Pairing of 24 active spin-½ atoms in shells of a circular trap: quasi-spin bounds

Above four frozen levels, the model keeps five levels at ε = 0, 1, 2, 3, 4 (in model units), with room for Ω = 5, 6, 7, 8, 9 time-reversed pairs. All 24 spin-½ atoms are paired (seniority 0). With p_j pairs in level j, and S₊ = Σ S_j₊ creating a pair in any state,
H = 2 p₂ + 4 p₃ + 6 p₄ + 8 p₅ − G S₊S₋, G = 0.6.
Bound the lowest energy E in this sector.

Bounds are rounded outwards (lower ones down, upper ones up), and the terms that go into them to the safe side. Gaps come from the printed numbers, unless stated otherwise.

The levels are quasi-spins 5/2, 3, 7/2, 4, 9/2, with S_j₊S_j₋ = p_j(Ω_j − p_j + 1). The Fermi sea p = (5, 6, 1, 0, 0) gives E ≤ 16 − 0.6·(5·1 + 6·1 + 1·7) = 5.2. The total quasi-spin is ≤ 35/2, so its Casimir gives S₊S₋ ≤ 12·24 = 288 and E ≥ 16 − 0.6·288 = −156.8. The state φ that attains 288 fills each level to 12/35, and has energy (12/35)·160 − 172.8 ≤ −117.9.

Pair vibrations (RPA). Close the lowest two levels, with eleven pairs and energy 12. Let b = S_j₋/√Ω_j above and S_j₊/√Ω_j below. Then b†b is at most the number of excitations and [b, b†] ≤ 1, so Bogoliubov's sum of squares for true bosons, if stable, still bounds H from below. Give the bosons the coupling 0.052, and bound the other 0.548 of G by the Casimir. The modes solve
5/z + 6/(z − 2) + 7/(4 − z) + 8/(6 − z) + 9/(8 − z) = 1/0.052.
At z = 3.04 the left side is at most 1.645 + 5.770 + 7.292 + 2.703 + 1.815 < 1/0.052, so this chemical potential is stable, and the roots below that are ≤ 0.28 and 2.84. Their shifts from the closed levels give the zero-point energy, and the extra pair counts at the chemical potential, so E ≥ 12 + 3.04 − (0.28 − 0) − (2.84 − 2) − 0.548·288 ≥ −144.0.

Schur complement. The state φ draws 12 of 35 places without replacement, so its energy variance is (12·23/34)·[1000/35 − (160/35)²] ≤ 62.3. Orthogonal to φ the quasi-spin is ≤ 33/2, so S₊S₋ ≤ 11·23 and H ≥ 16 − 0.6·253 = −135.8. With φ's energy rounded down, the lower root of (−117.95 − E)(−135.8 − E) = 62.3 gives E ≥ −138.8.

Two-level pieces. Write H as a sum of four pieces, each with one step of the spectrum and a share of G, so that E is at least the sum of their minima. With q pairs above level k, a piece is tridiagonal in q, for two quasi-spins that Perron–Frobenius makes maximal.
k | piece | quasi-spins | q | lowest ≥
1 | 2 q − 0.126 S₊S₋ | 5/2, 15 | 7 to 12 | −16.70
2 | 2 q − 0.162 S₊S₋ | 11/2, 12 | 1 to 12 | −31.49
3 | 2 q − 0.174 S₊S₋ | 9, 17/2 | 0 to 12 | −39.78
4 | 2 q − 0.138 S₊S₋ | 13, 9/2 | 0 to 9 | −34.76
Piece 1 has diagonal (−7.798, −8.192, −8.082, −7.468, −6.35, −4.728) and off-diagonal −0.126·(√920, √1584, √1890, √1760, √1140). Shifted by 16.70, its pivots are 8.90, 6.87, 4.96, 3.18, 1.56, 0.35 > 0.
Summing all four, E ≥ −122.73.

Barta. No off-diagonal element of H is positive, so E is at least the least local energy Hψ/ψ of any ψ > 0. With the amplitude Π x_j^p_j on each placement of the 12 pairs, Hψ/ψ = Σ 2ε_j p_j − G[12 + (Σ p_j/x_j)(Σ (Ω_j − p_j) x_j)]. For x = 1, 0.905, 0.814, 0.743, 0.683, the five lowest of the 1,364 fillings p and the highest are
(5, 0, 7, 0, 0): 28 − 0.6·(12 + 13.5996·17.521) ≥ −122.17
(0, 0, 7, 5, 0): 58 − 0.6·(12 + 15.329·18.806) ≥ −122.17
(5, 6, 1, 0, 0): 16 − 0.6·(12 + 12.8584·16.975) ≥ −122.17
(0, 0, 0, 3, 9): 90 − 0.6·(12 + 17.2149·19.843) ≥ −122.16
(0, 0, 6, 6, 0): 60 − 0.6·(12 + 15.4464·18.877) ≥ −122.15
(5, 0, 0, 0, 7): 56 − 0.6·(12 + 15.249·18.438) ≥ −119.90
So E ≥ −122.17.

The projected BCS state (S₁₊ + 0.9 S₂₊ + 0.82 S₃₊ + 0.75 S₄₊ + 0.68 S₅₊)¹²|0⟩/12! has a squared norm of about 5286217, the t¹² coefficient of (1 + t)⁵ (1 + 0.81 t)⁶ (1 + 0.6724 t)⁷ (1 + 0.5625 t)⁸ (1 + 0.4624 t)⁹. It has ⟨p⟩ ≈ 2.25, 2.38, 2.46, 2.49, 2.43 and, from unrounded values, Σ 2ε_j⟨p_j⟩ ≤ 48.9286 and ⟨S₊S₋⟩ ≥ 283.0963, so E ≤ 48.9286 − 0.6·283.0963 ≤ −120.929. Barta's least and greatest local energies Hψ/ψ for a converged ψ > 0 (1,364 components, 60 ms) give −120.932 ≤ E ≤ −120.931, with ⟨p⟩ ≈ 2.25, 2.39, 2.46, 2.47, 2.43. That upper bound is a gain of 126.131 on the sea, of which this projected state misses 0.0016%.

The column G = 0.6 gives the gap from each lower bound above to −120.931, as a share of that gain. The other two use their own gains, and retuned, unrounded bounds.
method | G = 0.15 | G = 0.6 | G = 2.4 | time
Casimir | 205% | 28% | 6.2% | <1 ms
bosons | 108% | 18% | 4.1% | 0.1 s
Schur | 178% | 14% | 0.098% | <1 ms
two-level pieces | 38% | 1.4% | 0.073% | 60 ms
Barta | 26% | 0.98% | 0.050% | 70 ms